Ground-state bootstrap of two coupled Kerr oscillators with two-photon driving

Bosonic modes a and b have, with no cut-off on the number of quanta,
  H = a†²a² − a†a + 3(a†² + a²) + b†²b² − b†b + 3(b†² + b²) + 0.25(a†b† + ab).
Bound its lowest eigenvalue E₀ on both sides.

Bounds, including derived ones, are rounded outwards (lower ones down, upper ones up). Widths and growth factors come from the printed numbers, and keep two significant digits.

Means are taken in a ground state, averaged over (a, b) → (−a, −b), (a, b) → (b, a) and complex conjugation, so they are real. The equations of motion are
  [a, H] = 2a†a² + 6a† − a + 0.25b†
  [b, H] = 2b†b² + 0.25a† + 6b† − b
Stationarity, ⟨[O, H]⟩ = 0, gives
  O = a²: 4⟨a†a³⟩ + 12⟨a†a⟩ + 0.5⟨b†a⟩ + 6 = 0
  O = ab: 2⟨a†a²b⟩ + 2⟨b†ab²⟩ + 0.25⟨a†a⟩ − 2⟨ab⟩ + 12⟨b†a⟩ + 0.25⟨b†b⟩ + 0.25 = 0
  O = b²: 4⟨b†b³⟩ + 0.5⟨b†a⟩ + 12⟨b†b⟩ + 6 = 0
No operator lowers the ground energy, so ⟨O†[H, O]⟩ ≥ 0:
  O = a: −2⟨a†²a²⟩ − 6⟨a²⟩ + ⟨a†a⟩ − 0.25⟨ab⟩ ≥ 0
  O = a†: 2⟨a†²a²⟩ + 6⟨a²⟩ + 3⟨a†a⟩ + 0.25⟨ab⟩ − 1 ≥ 0
  O = a†a: −12⟨a²⟩ − 0.25⟨ab⟩ ≥ 0
  O = a†b: 2⟨a†²b†a²b⟩ − 2⟨a†b†²ab²⟩ − 0.25⟨a†a²b⟩ + 6⟨b†a²b⟩ − 6⟨a†ab²⟩ + 4⟨a†b†ab⟩ + 0.25⟨b†ab²⟩ − 2⟨b†²b²⟩ − 0.5⟨ab⟩ − 6⟨b²⟩ ≥ 0

By themselves, squares O†O with O above degree 2 add nothing, since their leading terms can't cancel. They count in the rows that impose both ⟨O†O⟩ ≥ 0 and ⟨O†[H, O]⟩ ≥ 0. The table has the least and greatest ⟨H⟩ that the constraints allow, for all O up to a degree, from exactly checked semidefinite duals. The width between them is relative to 0.0701, the best upper bound's gain over the best coherent state, whose energy is about −26.2812.

constraints | free moments | lower | upper | width | seconds
squares only | 15 | −26.4043 | none | — | 0.04
both, degree 2 | 21 | −26.4043 | −10.8469 | 220 | 0.1
both, degree 3 | 44 | −26.3808 | −22.7924 | 51 | 0.3
both, degree 4 | 78 | −26.3513395 | −22.8110 | 51 | 2
both, degree 5 | 125 | −26.3513310814 | −26.3158 | 0.51 | 14
both, degree 6 | 187 | −26.3513310790 | −26.3513224 | 1.2×10⁻⁴ | 83

A trial state with 30 oscillator states a mode gives E₀ ≤ −26.3513310789. With constraints left out at degree 4, each bound's distance from the opposite end of the best interval, [−26.3513310790, −26.3513310789], grows by the factor in brackets:

restriction | lower | upper
O above degree 2 only annihilates | −26.3853 (×4000) | −22.7725 (×1.0)
O above degree 2 has at most one creation operator | −26.35164 (×37) | −22.8060 (×1.0)
no O above degree 2 mixes modes | −26.35213 (×95) | −22.8071 (×1.0)
⟨O†[H, O]⟩ ≥ 0 only to degree 3, stationarity kept | −26.351342 (×1.3) | −22.8110 (×1.0)
⟨O†O⟩ only to degree 3 | −26.3531 (×210) | −22.8099 (×1.0)

With ⟨H⟩ at most the trial state's energy, the constraints bound other means, beside uncertified values.

mean of | certified at degree 4 | an optimum with squares only
a†a | [3.67571, 3.67575] | 3.70
a†²a² | [13.13426, 13.13442] | 13.10
a†² + a² | [−7.23796, −7.23791] | −7.23
a†b + b†a | [7.34202, 7.34218] | 7.31
a†b† + ab | [−7.36385, −7.36370] | −7.31
a†b†ab | [13.57509, 13.57525] | 13.68

The best coherent state, rounded to a = 1.9i and b = 1.9i, gives E₀ ≤ −26.2808. The ratio ⟨a†²a²⟩/⟨a†a⟩² is in [0.9721, 0.9722], so the number distribution is narrower than Poisson's. The covariance of a†a and b†b is positive, in [0.06395, 0.06441].